Cluster expansion of a lattice gas on the two-leg ladder: how to share the energy among clusters

The infinite two-leg ladder consists of the integer points (x, y) with y = 0 or 1, with metric R² = x² + y². Each site has an occupation n = 0 or 1, and H = Σ V nᵢnⱼ + Σ W nᵢnⱼnₖ + Σ Y nᵢnⱼnₖnₗ − Σ μ nᵢ, counting each pair once, with couplings labelled by symmetry class. W acts on every image of the right triangle (0,0), (1,0), (0,1) (2 per site). Y acts on every image of the square (0,0), (1,0), (0,1), (1,1) (1/2 per site).

class | R² | example | pairs per site
1 | 1 | (0,0) to (1,0) | 1
1′ | 1 | (0,0) to (0,1) | 1/2
2 | 2 | (0,0) to (1,1) | 1

Bound the ground-state energy per site, E₀, for (V₁, V₁′, V₂, W, Y, μ) = (3, 2, 1, 1, −1, 7), (3, 3, 2, 1, 1, 8) and (3, 3, 1, 1, 1, 2).

With spatial averages θ = ⟨n⟩, P = ⟨nᵢnⱼ⟩, T = ⟨nᵢnⱼnₖ⟩ and U = ⟨nᵢnⱼnₖnₗ⟩, the energy per site is E = V₁P₁ + (1/2)V₁′P₁′ + V₂P₂ + 2WT + (1/2)YU − μθ. If a cluster's energy ε averages to E over its symmetry images, then E₀ ≥ min ε. Equal shares divide each coefficient by the number of such terms in the cluster. Optimized shares, from a linear program, move weight between terms that are congruent under the lattice's symmetries. Consistent marginals also allow differences of congruent products that are not in H, which average to zero too. Every bound is checked exactly on all states. The clusters need not be nested, and a site's letter also stands for its value.

sites | cluster | terms in θ, P₁, P₁′, P₂, T, U | states up to symmetry
4 | a (0,0), b (1,0), c (0,1), d (1,1) | 4, 2, 2, 2, 4, 1 | 7
6 | a (0,0), b (1,0), c (2,0), d (0,1), e (1,1), f (2,1) | 6, 4, 3, 4, 8, 2 | 24
8 | a (−1,0), b (0,0), c (1,0), d (2,0), e (−1,1), f (0,1), g (1,1), k (2,1) | 8, 6, 4, 6, 12, 3 | 76
10 | a (−1,0), b (0,0), c (1,0), d (2,0), e (3,0), f (−1,1), g (0,1), k (1,1), l (2,1), m (3,1) | 10, 8, 5, 8, 16, 4 | 288
12 | a (−2,0), b (−1,0), c (0,0), d (1,0), e (2,0), f (3,0), g (−2,1), k (−1,1), l (0,1), m (1,1), o (2,1), p (3,1) | 12, 10, 6, 10, 20, 5 | 1072

The 4-site cluster can be checked by hand. The table below lists its states up to symmetry, with their sums of the terms in θ, P₁, P₁′, P₂, T, U, and their energies.
For (3, 2, 1, 1, −1, 7), equal shares for (θ, P₁, P₁′, P₂, T, U) are (−7/4, 3/2, 1/2, 1/2, 1/2, −1/2), which gives ε₁ ≥ −3.
For (3, 3, 2, 1, 1, 8), equal shares are (−2, 3/2, 3/4, 1, 1/2, 1/2), which gives ε₂ ≥ −13/4.
For (3, 3, 1, 1, 1, 2), equal shares are (−1/2, 3/2, 3/4, 1/2, 1/2, 1/2), which gives ε₃ ≥ −1/2.

abcd | sums of its terms | 4ε₁ | 4ε₂ | 4ε₃
0000 | 0, 0, 0, 0, 0, 0 | 0 | 0 | 0
0001 | 1, 0, 0, 0, 0, 0 | −7 | −8 | −2
0011 | 2, 1, 0, 0, 0, 0 | −8 | −10 | 2
0101 | 2, 0, 1, 0, 0, 0 | −12 | −13 | −1
0110 | 2, 0, 0, 1, 0, 0 | −12 | −12 | −2
0111 | 3, 1, 1, 1, 1, 0 | −9 | −9 | 7
1111 | 4, 2, 2, 2, 4, 1 | −2 | 4 | 24

For (3, 2, 1, 1, −1, 7), take particles only where x + y ≡ 0 mod 2 (4-site cell). Its moments (θ, P₁, P₁′, P₂, T, U) are (1/2, 0, 0, 1/2, 0, 0), so E₀ ≤ −3. The table gives a lowest state of each cluster under equal shares, and its lower bounds. Gaps, in brackets, are relative to the ordering energy (a uniformly random configuration’s energy minus this one’s), −65/32 + 3 = 31/32. Consistent marginals gain nothing over optimized shares on these clusters. An entry “same” repeats the bound to its left.

sites | lowest state | equal | optimized
4 | 0101 | −3 | same
6 | 101101 | −4 (103%) | −3
8 | 01011001 | −37/12 (8.6%) | −3
10 | 1010110101 | −18/5 (62%) | −3
12 | 010101110101 | −37/12 (8.6%) | −3

So E₀ = −3. On 6 sites equal shares pick 101101, which, averaged over the cluster's symmetries, gives ⟨be⟩ = 0 but ⟨ad⟩ = 1, although these are congruent.

For (3, 3, 2, 1, 1, 8), take particles only where x ≡ 0 mod 2 (4-site cell). Its moments are (1/2, 0, 1/2, 0, 0, 0), so E₀ ≤ −13/4. Gaps, in brackets, are relative to the ordering energy, −67/32 + 13/4 = 37/32. Consistent marginals gain nothing over optimized shares on these clusters.

sites | lowest state | equal | optimized
4 | 0101 | −13/4 | same
6 | 101101 | −13/3 (94%) | −13/4
8 | 01011001 | −79/24 (3.6%) | −13/4
10 | 1010110101 | −39/10 (56%) | −13/4
12 | 010101110101 | −199/60 (5.8%) | −13/4

So E₀ = −13/4.

For (3, 3, 1, 1, 1, 2), take the structure found for (3, 2, 1, 1, −1, 7). Its moments are (1/2, 0, 0, 1/2, 0, 0), so E₀ ≤ −1/2. Gaps, in brackets, are relative to the ordering energy, 21/32 + 1/2 = 37/32. Consistent marginals gain nothing over optimized shares on these clusters.

sites | lowest state | equal | optimized
4 | 0001 | −1/2 | same
6 | 000101 | −2/3 (14%) | −1/2
8 | 00011010 | −7/12 (7.2%) | −1/2
10 | 0000010101 | −3/5 (8.6%) | −1/2
12 | 000001101010 | −17/30 (5.8%) | −1/2

So E₀ = −1/2. On 6 sites equal shares pick 000101, which gives ⟨b⟩ = 0 but ⟨a⟩ = 1/2.

The linear programs for the two largest clusters took 0.1 s on 10 sites and 0.7 s on 12 sites.